Random pinning in a harmonic stacked kagome lattice: the zero-point energy

Atoms of mass 1 on the infinite stacked kagome lattice (kagome layers directly above one another) have one displacement x each. A site has 4 in-plane bonds and 2 interlayer bonds. A bond costs ½K(x_i − x_j)², with K = 1 (in-plane) and 1 (interlayer), and each site has a tether ½x². Independently, with probability 1/2, each tether has its stiffness multiplied by 9.
Bound the quantum ground-state energy per atom, e, with ħ = 1.

Bounds and ranges, including those in percent, are rounded outwards (lower ends down, upper ends up). Gaps and other percentages come from the printed bounds.

Let ξ = 1 or 9 be the factor on a tether's stiffness, so that ξ_k = ⟨ξᵏ⟩ = 5, 41, 365, 3281. With D the force-constant matrix in mass-weighted coordinates, e = ½ tr √D per atom. This is 1.298914 to 1.298915 if every ξ = 1, and 1.929754 to 1.929755 if every ξ = 9. It is jointly concave in the ξ's and, as a trace norm, jointly convex in their square roots. By Jensen's inequality, the uniform crystal with ξ = 5 gives e ≤ 1.6473, and that with ξ = 4 = ⟨√ξ⟩² gives e ≥ 1.5682. Raising one ξ lowers D^(−1/2), and with it the slope of e in any other, so e is also concave in the probability. Two pure domains thus give e ≥ 1/2 × 1.298914 + 1/2 × 1.929754 ≥ 1.6143.

At most μ₀ = 1 mode per atom can have ω > 0. The moments μ_k = tr Dᵏ per atom are sums over closed walks on the atoms. Staying has the weight (6 + ξ)/m, and stepping along a bond −K/m. Using one tether j times brings a factor ξ_j:
μ₁ = 6 + ξ₁ = 11
μ₂ = 42 + 12ξ₁ + ξ₂ = 143
μ₃ = 320 + 126ξ₁ + 18ξ₂ + ξ₃ = 2053
μ₄ = 2578 + 1280ξ₁ + 240ξ₂ + 12ξ₁² + 24ξ₃ + ξ₄ = 31159

Now 2e sums ω over the modes, and μ_k sums ω²ᵏ. By Hölder's inequality, e ≤ ½√(μ₀μ₁) ≤ 1.6584 and e ≥ ½√(μ₁³/μ₂) ≥ 1.5254. Polynomials that are nonnegative for ω ≥ 0 and have no odd power beyond ω, summed over the modes, do better:
(ω − 3)²(ω − 4)²(ω² + 14ω + 61) = ω⁶ − 62ω⁴ + 2245ω² − 8232ω + 8784 ≥ 0, so 16464e ≤ 8784μ₀ + 2245μ₁ − 62μ₂ + μ₃, or e ≤ 1.6197.
ω(ω − 3)²(ω − 4)²(61ω³ + 854ω² + 4309ω + 8232) = 61ω⁸ − 3194ω⁶ + 64621ω⁴ − 762480ω² + 1185408ω ≥ 0, so 2370816e ≥ 762480μ₁ − 64621μ₂ + 3194μ₃ − 61μ₄, or e ≥ 1.6041.

Such polynomials with n double roots need the moments up to μ_2n, and the best roots are Gauss nodes. The moments are exact, from an expansion in the fluctuations of ξ with the listed number of terms.
n | μ_2n/μ_(2n−1) | terms | e ≥ | e ≤ | gap/upper bound | seconds from n − 1 to n
2 | 15.2 | 38 | 1.6073 | 1.6179 | 0.66% | 0.003
3 | 16.0 | 156 | 1.61447 | 1.61638 | 0.12% | 0.005
4 | 16.4 | 608 | 1.615899 | 1.616179 | 0.017% | 0.009
5 | 16.6 | 2318 | 1.616098 | 1.616159 | 0.0038% | 0.02
6 | 16.8 | 8725 | 1.616144 | 1.616155 | 0.00068% | 0.06
7 | 17.0 | 32504 | 1.616152 | 1.616155 | 0.00019% | 0.2
In all, 1.616152 ≤ e ≤ 1.616155.

The random mixture lies 0.112% to 0.113% above two pure domains. At other probabilities, with n = 9:
probability | μ₁ | μ₂ | e ≥ | e ≤ | excess over domains
0.1 | 7.8 | 72.6 | 1.362714 | 1.362717 | 0.052% to 0.053%
0.25 | 9 | 99 | 1.458064 | 1.458066 | 0.098% to 0.099%
0.75 | 13 | 187 | 1.773346 | 1.773347 | 0.073% to 0.074%
0.9 | 14.2 | 213.4 | 1.867280 | 1.867281 | 0.032% to 0.033%